A ground-state mean from energy bounds: the transverse-field Ising model on a star with four arms

Each site has a spin ½ with Pauli matrices X, Y, Z, and a string is a product of these. Enclose ⟨O⟩ in any ground state, for
  (a) H = −Z₁Z₂ − Z₁Z₃ − Z₁Z₄ − Z₁Z₅ − X₁ − X₂ − X₃ − X₄ − X₅
    O = X₁ + X₂ + X₃ + X₄ + X₅
  (b) H = −3Z₁Z₂ − 3Z₁Z₃ − 3Z₁Z₄ − 3Z₁Z₅ − X₁ − 4X₂ − 4X₃ − 4X₄ − 4X₅
    O = Z₁Z₂ + Z₁Z₃ + Z₁Z₄ + Z₁Z₅

Bounds are rounded outwards (lower ones down, upper ones up). Percentages come from the rounded numbers as printed.

(a) For an upper bound, start from the state with X₁ = X₂ = X₃ = X₄ = X₅ = 1. With c = cos θ and s = sin θ, U = exp(iθG/2) has U†PU = cP + i·sPG if P anticommutes with G. Apply U in turn for
  G = Z₁Y₄, c₁ = 15/17, s₁ = 8/17
  G = Z₁Y₅, c₂ = 15/17, s₂ = 8/17
  G = Z₁Y₃, c₃ = 15/17, s₃ = 8/17
  G = Z₁Y₂, c₄ = 15/17, s₄ = 8/17
Only products of the fixed strings have nonzero means in the starting state, so ⟨Z₁Z₂⟩ = s₄ = 8/17, ⟨Z₁Z₃⟩ = s₃ = 8/17, ⟨Z₁Z₄⟩ = s₁ = 8/17, ⟨Z₁Z₅⟩ = s₂ = 8/17, ⟨X₁⟩ = c₁c₂c₃c₄ = 50625/83521, ⟨X₂⟩ = c₄ = 15/17, ⟨X₃⟩ = c₃ = 15/17, ⟨X₄⟩ = c₁ = 15/17, ⟨X₅⟩ = c₂ = 15/17. This gives ⟨H⟩ = −8/17 − 8/17 − 8/17 − 8/17 − 50625/83521 − 15/17 − 15/17 − 15/17 − 15/17 ≤ −6.0178.

If K = H + λO has ⟨K⟩ ≥ L in every state, then in a ground state λ⟨O⟩ is at least L minus the trial energy.

For λ = 1/2, K = −Z₁Z₂ − Z₁Z₃ − Z₁Z₄ − Z₁Z₅ − (1/2)X₁ − (1/2)X₂ − (1/2)X₃ − (1/2)X₄ − (1/2)X₅. On any set of mutually anticommuting strings P, Σ⟨P⟩² ≤ 1, because the operator Σ⟨P⟩P has the mean Σ⟨P⟩² and squares to that same number. These inequalities can be added with weights. The weighted sets
  1 × {Z₁Z₂, X₁}
  4 × {Z₁Z₂, X₂}
  1 × {Z₁Z₃, X₁}
  4 × {Z₁Z₃, X₃}
  1 × {Z₁Z₄, X₁}
  4 × {Z₁Z₄, X₄}
  1 × {Z₁Z₅, X₁}
  4 × {Z₁Z₅, X₅}
add up to 5⟨Z₁Z₂⟩² + 5⟨Z₁Z₃⟩² + 5⟨Z₁Z₄⟩² + 5⟨Z₁Z₅⟩² + 4⟨X₁⟩² + 4⟨X₂⟩² + 4⟨X₃⟩² + 4⟨X₄⟩² + 4⟨X₅⟩² ≤ 20. By Cauchy–Schwarz, with each squared coupling divided by its coefficient in that sum,
  ⟨K⟩² ≤ 20·(1/5 + 1/5 + 1/5 + 1/5 + (1/4)/4 + (1/4)/4 + (1/4)/4 + (1/4)/4 + (1/4)/4) = 89/4,
so ⟨O⟩ ≥ (−√(89/4) + 6.0178)/(1/2) ≥ 2.601.

For λ = −3/2, K = −Z₁Z₂ − Z₁Z₃ − Z₁Z₄ − Z₁Z₅ − (5/2)X₁ − (5/2)X₂ − (5/2)X₃ − (5/2)X₄ − (5/2)X₅. The weighted sets
  1 × {Z₁Z₂, X₁}
  4 × {Z₁Z₂, X₂}
  1 × {Z₁Z₃, X₁}
  4 × {Z₁Z₃, X₃}
  1 × {Z₁Z₄, X₁}
  4 × {Z₁Z₄, X₄}
  1 × {Z₁Z₅, X₁}
  4 × {Z₁Z₅, X₅}
add up to 5⟨Z₁Z₂⟩² + 5⟨Z₁Z₃⟩² + 5⟨Z₁Z₄⟩² + 5⟨Z₁Z₅⟩² + 4⟨X₁⟩² + 4⟨X₂⟩² + 4⟨X₃⟩² + 4⟨X₄⟩² + 4⟨X₅⟩² ≤ 20. By Cauchy–Schwarz,
  ⟨K⟩² ≤ 20·(1/5 + 1/5 + 1/5 + 1/5 + (25/4)/4 + (25/4)/4 + (25/4)/4 + (25/4)/4 + (25/4)/4) = 689/4,
so ⟨O⟩ ≤ (√(689/4) − 6.0178)/(3/2) ≤ 4.738.

Hence 2.601 ≤ ⟨O⟩ ≤ 4.738, which is 21% of [−5, 5]. Numerically (uncertified) ⟨O⟩ ≈ 3.858.

(b) For an upper bound, start from the state with X₁ = X₂ = X₃ = X₄ = X₅ = 1. Apply U in turn for
  G = Y₁Z₂, c₁ = 15/17, s₁ = 8/17
  G = Z₁Y₅, c₂ = 15/17, s₂ = 8/17
  G = Z₁Y₃, c₃ = 15/17, s₃ = 8/17
  G = Z₁Y₄, c₄ = 4/5, s₄ = 3/5
Then ⟨Z₁Z₂⟩ = s₁ = 8/17, ⟨Z₁Z₃⟩ = s₃ = 8/17, ⟨Z₁Z₄⟩ = s₄ = 3/5, ⟨Z₁Z₅⟩ = s₂ = 8/17, ⟨X₁⟩ = c₁c₂c₃c₄ = 2700/4913, ⟨X₂⟩ = c₁ = 15/17, ⟨X₃⟩ = c₃ = 15/17, ⟨X₄⟩ = c₄ = 4/5, ⟨X₅⟩ = c₂ = 15/17. This gives ⟨H⟩ = −3·(8/17) − 3·(8/17) − 3·(3/5) − 3·(8/17) − 2700/4913 − 4·(15/17) − 4·(15/17) − 4·(4/5) − 4·(15/17) ≤ −20.3730.

For λ = 1, K = −2Z₁Z₂ − 2Z₁Z₃ − 2Z₁Z₄ − 2Z₁Z₅ − X₁ − 4X₂ − 4X₃ − 4X₄ − 4X₅. The weighted sets
  1 × {Z₁Z₂, X₁}
  12 × {Z₁Z₂, X₂}
  1 × {Z₁Z₃, X₁}
  12 × {Z₁Z₃, X₃}
  1 × {Z₁Z₄, X₁}
  12 × {Z₁Z₄, X₄}
  1 × {Z₁Z₅, X₁}
  12 × {Z₁Z₅, X₅}
add up to 13⟨Z₁Z₂⟩² + 13⟨Z₁Z₃⟩² + 13⟨Z₁Z₄⟩² + 13⟨Z₁Z₅⟩² + 4⟨X₁⟩² + 12⟨X₂⟩² + 12⟨X₃⟩² + 12⟨X₄⟩² + 12⟨X₅⟩² ≤ 52. By Cauchy–Schwarz,
  ⟨K⟩² ≤ 52·(4/13 + 4/13 + 4/13 + 4/13 + 1/4 + 16/12 + 16/12 + 16/12 + 16/12) = 1063/3,
so ⟨O⟩ ≥ (−√(1063/3) + 20.373) ≥ 1.549.

For λ = −3/2, K = −(9/2)Z₁Z₂ − (9/2)Z₁Z₃ − (9/2)Z₁Z₄ − (9/2)Z₁Z₅ − X₁ − 4X₂ − 4X₃ − 4X₄ − 4X₅. The weighted sets
  1 × {Z₁Z₂, X₁}
  12 × {Z₁Z₂, X₂}
  1 × {Z₁Z₃, X₁}
  12 × {Z₁Z₃, X₃}
  1 × {Z₁Z₄, X₁}
  12 × {Z₁Z₄, X₄}
  1 × {Z₁Z₅, X₁}
  12 × {Z₁Z₅, X₅}
add up to 13⟨Z₁Z₂⟩² + 13⟨Z₁Z₃⟩² + 13⟨Z₁Z₄⟩² + 13⟨Z₁Z₅⟩² + 4⟨X₁⟩² + 12⟨X₂⟩² + 12⟨X₃⟩² + 12⟨X₄⟩² + 12⟨X₅⟩² ≤ 52. By Cauchy–Schwarz,
  ⟨K⟩² ≤ 52·((81/4)/13 + (81/4)/13 + (81/4)/13 + (81/4)/13 + 1/4 + 16/12 + 16/12 + 16/12 + 16/12) = 1843/3,
so ⟨O⟩ ≤ (√(1843/3) − 20.373)/(3/2) ≤ 2.942.

Hence 1.549 ≤ ⟨O⟩ ≤ 2.942, which is 17% of [−4, 4]. Numerically ⟨O⟩ ≈ 2.199.